Lattice gas on the lattice of A15 chains, with V₁, V₂, V₃ and V₄

The infinite lattice of A15 chains has sites (0,2,−1), (2,−1,0), (2,1,0), (0,2,1), (−1,0,2), (1,0,2), repeated with periods (4,0,0), (0,4,0) and (0,0,4), with metric R² = x² + y² + z². Each site has an occupation n = 0 or 1, and H = Σ V nᵢnⱼ, counting each pair once, with couplings labelled by symmetry class.

class | R² | example | pairs per site
1 | 4 | (2,−1,0) to (2,1,0) | 1
2 | 6 | (2,1,0) to (0,2,1) | 4
3 | 14 | (−2,1,0) to (1,0,2) | 8
4 | 16 | (−2,1,0) to (2,1,0), no site at its midpoint | 2

Bound the least energy per site E₀ at each density θ from 0 to 1/2, for (V₁, V₂, V₃, V₄) = (12, 10, 5, 2), (6, 2, 2, 1) and (20, 13, 3, 5).

With spatial averages θ = ⟨n⟩ and P = ⟨nᵢnⱼ⟩, the energy per site is E = V₁P₁ + 4V₂P₂ + 8V₃P₃ + 2V₄P₄. An inequality that holds in every state of a small cluster can be averaged over all the cluster's symmetry images. That makes it a linear constraint on these moments in any configuration, periodic or not. Below, a, b, c, … are the values on a cluster's sites, in order, and brackets give the classes of their pairs. Coexisting domains of two structures attain the chord between their points (θ, E). Kanamori's method proves a chord to be E₀ by writing E minus the chord as a sum of nonnegative terms.

For (12, 10, 5, 2), E = 12P₁ + 40P₂ + 40P₃ + 4P₄. A search of periodic cells suggests these structures, with moments (θ, P₁, P₂, P₃, P₄):
I: the empty lattice; (0, 0, 0, 0, 0); E = 0
II: particles only where 2x + y + z ≡ 0 mod 8 (12-site cell, space group P4₂/nnm); (1/6, 0, 0, 0, 0); E = 0
III: particles only where y ≡ 1 mod 2 (6-site cell, space group P4₂/mmc); (1/3, 1/3, 0, 0, 1/3); E = 16/3
IV: particles only at (3,0,−2), (2,−1,0), (2,1,0), (2,3,0), (1,0,2), (2,1,4), with periods (4,0,0), (0,4,4), (0,4,−4) (12-site cell, space group Cmme); (1/2, 1/3, 1/6, 1/6, 1/3); E = 56/3

Chord I–II is exact, as E = 12P₁ + 40P₂ + 40P₃ + 4P₄ ≥ 0.
On the 6-site cluster a (1,0,−2), b (0,2,−1), c (−2,−1,0), d (−2,1,0), e (0,2,1), f (1,0,2) [be, cd in class 1; ab, bd, de, ef in 2; ac, ad, ae, bc, bf, ce, cf, df in 3; af in 4], the integer N = a+b+c+d+e+f has ⟨N⟩ = 6θ and ⟨N²⟩ = 6θ + 4P₁ + 8P₂ + 16P₃ + 2P₄, so (N−1)(N−2) ≥ 0 gives L₁ = 1 − 6θ + 2P₁ + 4P₂ + 8P₃ + P₄ ≥ 0.
On the 6-site cluster a (0,2,−1), b (2,−1,0), c (2,1,0), d (0,2,1), e (−1,0,2), f (1,0,2) [ad, bc, ef in 1; ac, bf, cd, cf, de, df in 2; ab, ae, af, bd, be, ce in 3], N = a+b+c+d+e+f has ⟨N⟩ = 6θ and ⟨N²⟩ = 6θ + 6P₁ + 12P₂ + 12P₃, so (N−1)(N−2) ≥ 0 gives L₂ = 1 − 6θ + 3P₁ + 6P₂ + 6P₃ ≥ 0.
Chord II–III is exact, as E − (32θ − 16/3) = 4L₁ + (4/3)L₂ + 16P₂ ≥ 0.
On (2,1,0), (0,2,1), (1,0,2) [all pairs in class 2], (a+b+c−1)(a+b+c−2) ≥ 0 gives L₃ = 1 − 3θ + 3P₂ ≥ 0.
On the sites of L₂, N = a+b+c+d+e+f has ⟨N⟩ = 6θ and ⟨N²⟩ = 6θ + 6P₁ + 12P₂ + 12P₃, so (N−2)(N−3) ≥ 0 gives L₄ = 1 − 4θ + P₁ + 2P₂ + 2P₃ ≥ 0.
On the sites of L₁, N = a+b+c+d+e+f has ⟨N⟩ = 6θ and ⟨N²⟩ = 6θ + 4P₁ + 8P₂ + 16P₃ + 2P₄, so (N−2)(N−3) ≥ 0 gives L₅ = 3 − 12θ + 2P₁ + 4P₂ + 8P₃ + P₄ ≥ 0.
Chord III–IV is exact, as E − (80θ − 64/3) = (16/3)L₃ + 4L₄ + 4L₅ ≥ 0.

So at chemical potential μ the ground state has θ = 1/6 for 0 < μ < 32 and θ = 1/3 for 32 < μ < 80. A linear program at fixed θ also bounds E₀, starting from the range that the one-site moment leaves each term alone (Fréchet's inequalities). The table gives its bound at the θ of II, III and IV as larger clusters are admitted, and the worst gap there, relative to the 16/3 by which III beats a random arrangement with the same θ, which has E = 32/3.

θ | 1/6 | 1/3 | 1/2 | gap
each term alone (Fréchet) | 0 | 0 | 0 | 350%
plus L on ≤ 3 sites | 0 | 0 | 20/3 | 225%
plus L on ≤ 6 sites | 0 | 16/3 | 56/3 | 0

For (6, 2, 2, 1), E = 6P₁ + 8P₂ + 16P₃ + 2P₄. The candidates are:
I: θ = 0, E = 0
II: θ = 1/6, E = 0
V: particles only at (−1,0,−2), (3,0,−2), (0,−2,−1), (0,2,1), (1,0,2), (5,0,2), (0,−2,3), (0,2,5), with periods (4,4,4), (4,−4,4), (−4,4,4) (24-site cell, space group I4₁/acd); (1/3, 0, 1/12, 1/12, 0); E = 2
VI: particles only at (−1,0,−2), (3,0,−2), (0,−2,−1), (−2,−1,0), (2,1,0), (−2,3,0), (2,5,0), (0,2,1), (1,0,2), (5,0,2), (0,−2,3), (0,2,5), with periods (4,4,4), (4,−4,4), (−4,4,4) (24-site cell, space group Ia-3d); (1/2, 0, 1/4, 1/4, 0); E = 6

Chord I–II is exact, as E = 6P₁ + 8P₂ + 16P₃ + 2P₄ ≥ 0.
Chord II–V is exact, as E − (12θ − 2) = 2L₁ + 2P₁ ≥ 0.
Chord V–VI is exact, as E − (24θ − 6) = 2L₅ + 2P₁ ≥ 0.
So θ = 1/6 for 0 < μ < 12 and θ = 1/3 for 12 < μ < 24. At θ = 1/2 the linear program's bound, with Fréchet's inequalities always kept, drops from 6 to 4 without L₅. No other single L matters there.

For (20, 13, 3, 5), E = 20P₁ + 52P₂ + 24P₃ + 10P₄. The candidates are:
I: θ = 0, E = 0
II: θ = 1/6, E = 0
VII: particles only at (1,0,−2), (−2,−1,0), (2,5,0), (0,2,1), (3,0,2), (0,−2,3), with periods (4,4,4), (4,−4,4), (−4,4,4) (24-site cell, space group I-43d); (1/4, 0, 0, 1/8, 0); E = 3
V: θ = 1/3, E = 19/3
VI: θ = 1/2, E = 19

Chord I–II is exact, as E = 20P₁ + 52P₂ + 24P₃ + 10P₄ ≥ 0.
On a (0,2,−1), b (−2,1,0), c (2,1,0), d (0,2,1), e (−1,0,2), f (1,0,2) [ad, ef in 1; ab, ac, bd, be, cd, cf, de, df in 2; ae, af, bf, ce in 3; bc in 4], N = a+b+c+d+e+f has ⟨N⟩ = 6θ and ⟨N²⟩ = 6θ + 4P₁ + 16P₂ + 8P₃ + 2P₄, so (N−1)(N−2) ≥ 0 gives L₆ = 1 − 6θ + 2P₁ + 8P₂ + 4P₃ + P₄ ≥ 0.
Chord II–VII is exact, as E − (36θ − 6) = 6L₆ + 8P₁ + 4P₂ + 4P₄ ≥ 0.
On the tetrahedron a (0,2,−1), b (−2,1,0), c (2,1,0), d (0,2,1) [ad in 1; ab, ac, bd, cd in 2; bc in 4], N = a+b+c+d has ⟨N⟩ = 4θ and ⟨N²⟩ = 4θ + 2P₁ + 8P₂ + 2P₄, so (N−1)(N−2) ≥ 0 gives L₇ = 1 − 4θ + P₁ + 4P₂ + P₄ ≥ 0.
Chord VII–V is exact, as E − (40θ − 7) = 6L₆ + L₇ + 7P₁ + 3P₄ ≥ 0.
Chord V–VI is exact, as E − (76θ − 19) = 6L₄ + (3/2)L₅ + (17/2)L₇ + (5/2)P₁ ≥ 0.
So θ = 1/6 for 0 < μ < 36, θ = 1/4 for 36 < μ < 40 and θ = 1/3 for 40 < μ < 76. At θ = 1/2 the linear program's bound drops from 19 to 18 without L₄ and 50/3 without L₇. No other single L matters there.

The searches whose results were kept took 0.04 s, with candidate clusters and inequalities already listed.